Stacking of close-packed layers, with J₁, J₂, J₃, J₅ and K

An infinite stack of close-packed layers has each layer in position A, B or C, unlike the one below. Let σᵢ = +1 if the step to layer i is A→B, B→C or C→A, and −1 otherwise. The energy is the sum over i of w = −J₁σᵢ₋₁σᵢ − J₂σᵢ₋₂σᵢ − J₃σᵢ₋₃σᵢ − J₅σᵢ₋₅σᵢ − Kσᵢ₋₄σᵢ₋₃σᵢ₋₁σᵢ. Bound the least energy per layer, E₀, over all sequences, for (J₁, J₂, J₃, J₅, K) = (−1, 1, 1, −2, −2), (3, −4, 2, 5, −2) and (−2, −1, 2, 1, −1).

Call a layer h if its two neighbours have the same position, and c otherwise. Then σ changes sign exactly at the h layers, so the letters fix every term. A sequence is a walk v → v′ on 16 states, the last four symbols, and w(x) is the cost of appending x. For any function u, u(v′) − u(v) telescopes, so E₀ ≥ min [w + u(v′) − u(v)] over all steps. Any cycle's mean cost is an upper bound, and the best u reaches the minimum mean cycle.

For (−1, 1, 1, −2, −2), no step is cheaper than appending h to hcch, so E₀ ≥ −1 − 1 − 1 − 2 − 2 = −7. Let fₖ(v) = min [w + fₖ₋₁(v′)], with f₀ = 0, be the least cost of k steps from v.

v | w(c) | w(h) | f₁ | f₂ | f₃ | f₄
cccc | 3 | −3 | −3 | −6 | −11 | −14
ccch | 3 | −3 | −3 | −8 | −11 | −14
cchc | 1 | −1 | −1 | −4 | −5 | −8
cchh | 5 | −5 | −5 | −8 | −11 | −12
chcc | −5 | 5 | −5 | −6 | −9 | −12
chch | 3 | −3 | −3 | −4 | −7 | −10
chhc | 1 | −1 | −1 | −2 | −7 | −10
chhh | −3 | 3 | −3 | −6 | −7 | −12
hccc | −1 | 1 | −1 | −4 | −7 | −12
hcch | 7 | −7 | −7 | −12 | −15 | −18
hchc | 5 | −5 | −5 | −8 | −9 | −12
hchh | 1 | −1 | −1 | −4 | −7 | −8
hhcc | −1 | 1 | −1 | −6 | −11 | −14
hhch | −1 | 1 | −1 | −6 | −9 | −10
hhhc | −3 | 3 | −3 | −4 | −9 | −14
hhhh | 1 | −1 | −1 | −2 | −3 | −8

Cutting the walk into free pieces of k steps gives E₀ ≥ min fₖ/k = −7, −6, −5, −9/2. Karp's algorithm finds the cycle (cchhh) = 10H, which gives E₀ ≤ −17/5, leaving gaps of 47%, 34%, 21%, 14%. Gaps are relative to the full range of the energy per layer, from the minimum to the maximum mean cycle, 116/15. Take u = min [fₖ + (17/5)k] over k = 0 to 4. Then no excess Δ = w + u(v′) − u(v) + 17/5 is negative:

v | u | Δ(c) | Δ(h)
cccc | −4/5 | 32/5 | 0
ccch | −6/5 | 38/5 | 0
cchc | 0 | 14/5 | 12/5
cchh | −8/5 | 10 | 0
chcc | −8/5 | 0 | 24/5
chch | 0 | 24/5 | 2/5
chhc | 0 | 18/5 | 12/5
chhh | 0 | 0 | 32/5
hccc | 0 | 8/5 | 16/5
hcch | −26/5 | 78/5 | 0
hchc | −8/5 | 42/5 | 0
hchh | 0 | 22/5 | 12/5
hhcc | −4/5 | 16/5 | 0
hhch | 0 | 4/5 | 22/5
hhhc | −2/5 | 0 | 34/5
hhhh | 0 | 4 | 12/5

Δ vanishes along chhh → hhhc → hhcc → hcch → cchh → chhh, which repeats (cchhh), the polytype 10H with layers ABCACACBAB, so E₀ = (J₁ − J₂ + J₃ + 5J₅ + 3K)/5 = −17/5. No other cycle ties. A cheapest fault, …(cchhh) cccchhh (cchhh)…, pays 16/5 on hhcc → hccc and 8/5 on hccc → cccc, or 24/5 in all. Now vary J₃ alone. As E₀ is concave, certificates at the crossings and limits (not shown) prove the whole table.

a ground state | E₀ | range
(h) = 2H | J₃ − 2 | J₃ ≤ −2
(cchhh) = 10H | (J₃ − 18)/5 | −2 ≤ J₃ ≤ 3
(chchh) = 10H | (−6 − 3J₃)/5 | 3 ≤ J₃ ≤ 19/3
(chh) = 9R | (4 − 3J₃)/3 | J₃ ≥ 19/3

For (3, −4, 2, 5, −2), no step is cheaper than appending c to hhhh, so E₀ ≥ −3 − 4 − 2 − 5 − 2 = −16.

v | w(c) | w(h) | f₁ | f₂ | f₃ | f₄
cccc | −4 | 4 | −4 | −8 | −12 | −16
ccch | 2 | −2 | −2 | −14 | −20 | −26
cchc | 10 | −10 | −10 | −22 | −22 | −34
cchh | −12 | 12 | −12 | −16 | −24 | −30
chcc | 2 | −2 | −2 | −10 | −20 | −32
chch | −12 | 12 | −12 | −12 | −24 | −24
chhc | −4 | 4 | −4 | −12 | −18 | −20
chhh | −6 | 6 | −6 | −12 | −16 | −18
hccc | 6 | −6 | −6 | −8 | −20 | −26
hcch | −8 | 8 | −8 | −18 | −30 | −30
hchc | 0 | 0 | 0 | −12 | −12 | −24
hchh | −2 | 2 | −2 | −6 | −14 | −20
hhcc | −8 | 8 | −8 | −14 | −16 | −28
hhch | −2 | 2 | −2 | −2 | −14 | −14
hhhc | 6 | −6 | −6 | −8 | −8 | −20
hhhh | −16 | 16 | −16 | −22 | −24 | −24

So E₀ ≥ min fₖ/k = −16, −11, −10, −17/2. Karp's algorithm finds the cycle (ccchh) = 5H, which gives E₀ ≤ −32/5, leaving gaps of 43%, 21%, 16%, 9.4%. Gaps are relative to the full range, 112/5. Take u = min [fₖ + (32/5)k] over k = 0 to 4. Then no excess Δ = w + u(v′) − u(v) + 32/5 is negative:

v | u | Δ(c) | Δ(h)
cccc | 0 | 12/5 | 46/5
ccch | −6/5 | 2/5 | 0
cchc | −46/5 | 96/5 | 0
cchh | −28/5 | 0 | 24
chcc | −32/5 | 14 | 0
chch | −28/5 | 0 | 24
chhc | 0 | 0 | 52/5
chhh | 0 | 2/5 | 14/5
hccc | −4/5 | 66/5 | 0
hcch | −54/5 | 0 | 98/5
hchc | 0 | 0 | 4/5
hchh | 0 | 22/5 | 42/5
hhcc | −12/5 | 0 | 6
hhch | 0 | 22/5 | 42/5
hhhc | 0 | 10 | 2/5
hhhh | −48/5 | 0 | 112/5

Δ vanishes along cchh → chhc → hhcc → hccc → ccch → cchh, which repeats (ccchh), the polytype 5H with layers ABCAB, so E₀ = (3K − J₁ − J₂ − J₃ − 5J₅)/5 = −32/5. The only other such cycle, (cchch) = 15R, shares no state with it, so there is no residual entropy. Now vary J₃ alone.

a ground state | E₀ | range
(cch) = 6H | J₃ − 2 | J₃ ≤ −14
(cchch) = 15R | (3J₃ − 38)/5 | −14 ≤ J₃ ≤ 2
(ccchh) = 5H | (−30 − J₃)/5 | 2 ≤ J₃ ≤ 5
(c) = 3C | −2 − J₃ | J₃ ≥ 5

For (−2, −1, 2, 1, −1), no step is cheaper than appending h to cchc, so E₀ ≥ −2 − 1 − 2 − 1 − 1 = −7.

v | w(c) | w(h) | f₁ | f₂ | f₃ | f₄
cccc | 1 | −1 | −1 | −6 | −7 | −10
ccch | 5 | −5 | −5 | −6 | −9 | −12
cchc | 7 | −7 | −7 | −8 | −11 | −12
cchh | −1 | 1 | −1 | −4 | −7 | −8
chcc | 1 | −1 | −1 | −4 | −7 | −8
chch | 1 | −1 | −1 | −4 | −5 | −8
chhc | 3 | −3 | −3 | −6 | −7 | −8
chhh | −1 | 1 | −1 | −6 | −9 | −10
hccc | 3 | −3 | −3 | −8 | −9 | −12
hcch | 3 | −3 | −3 | −4 | −7 | −10
hchc | 5 | −5 | −5 | −6 | −9 | −10
hchh | 1 | −1 | −1 | −2 | −7 | −10
hhcc | −1 | 1 | −1 | −4 | −9 | −10
hhch | 3 | −3 | −3 | −4 | −5 | −10
hhhc | 5 | −5 | −5 | −8 | −9 | −10
hhhh | −3 | 3 | −3 | −8 | −11 | −12

So E₀ ≥ min fₖ/k = −7, −4, −11/3, −3. Karp's algorithm finds the cycle (chhh) = 8H, which gives E₀ ≤ −5/2, leaving gaps of 82%, 27%, 21%, 9.1%. Gaps are relative to the full range, 11/2. Take u = min [fₖ + (5/2)k] over k = 0 to 4. Then no excess Δ = w + u(v′) − u(v) + 5/2 is negative:

v | u | Δ(c) | Δ(h)
cccc | −1 | 7/2 | 0
ccch | −5/2 | 11/2 | 0
cchc | −9/2 | 14 | 0
cchh | 0 | 1/2 | 2
chcc | 0 | 1/2 | 1
chch | 0 | 1 | 3/2
chhc | −1 | 5 | 0
chhh | −3/2 | 0 | 3/2
hccc | −3 | 15/2 | 0
hcch | −1/2 | 3/2 | 0
hchc | −5/2 | 10 | 0
hchh | 0 | 5/2 | 0
hhcc | −3/2 | 0 | 9/2
hhch | −1/2 | 7/2 | 0
hhhc | −3 | 9 | 0
hhhh | −7/2 | 0 | 11/2

Δ vanishes along chhh → hhhc → hhch → hchh → chhh, which repeats (chhh), the polytype 8H with layers ABCBCBAB, so E₀ = (J₁ − J₃ − J₅)/2 = −5/2. No other cycle ties. A cheapest fault, …(chhh) hchhh (chhh)…, pays 3/2 on chhh → hhhh. Now vary J₃ alone.

a ground state | E₀ | range
(h) = 2H | 1 + J₃ | J₃ ≤ −5
(cchch) = 15R | (3J₃ − 5)/5 | −5 ≤ J₃ ≤ −5/3
(ch) = 4H | −2 | −5/3 ≤ J₃ ≤ 1
(chhh) = 8H | (−3 − J₃)/2 | 1 ≤ J₃ ≤ 11/3
(chh) = 9R | (1 − 3J₃)/3 | J₃ ≥ 11/3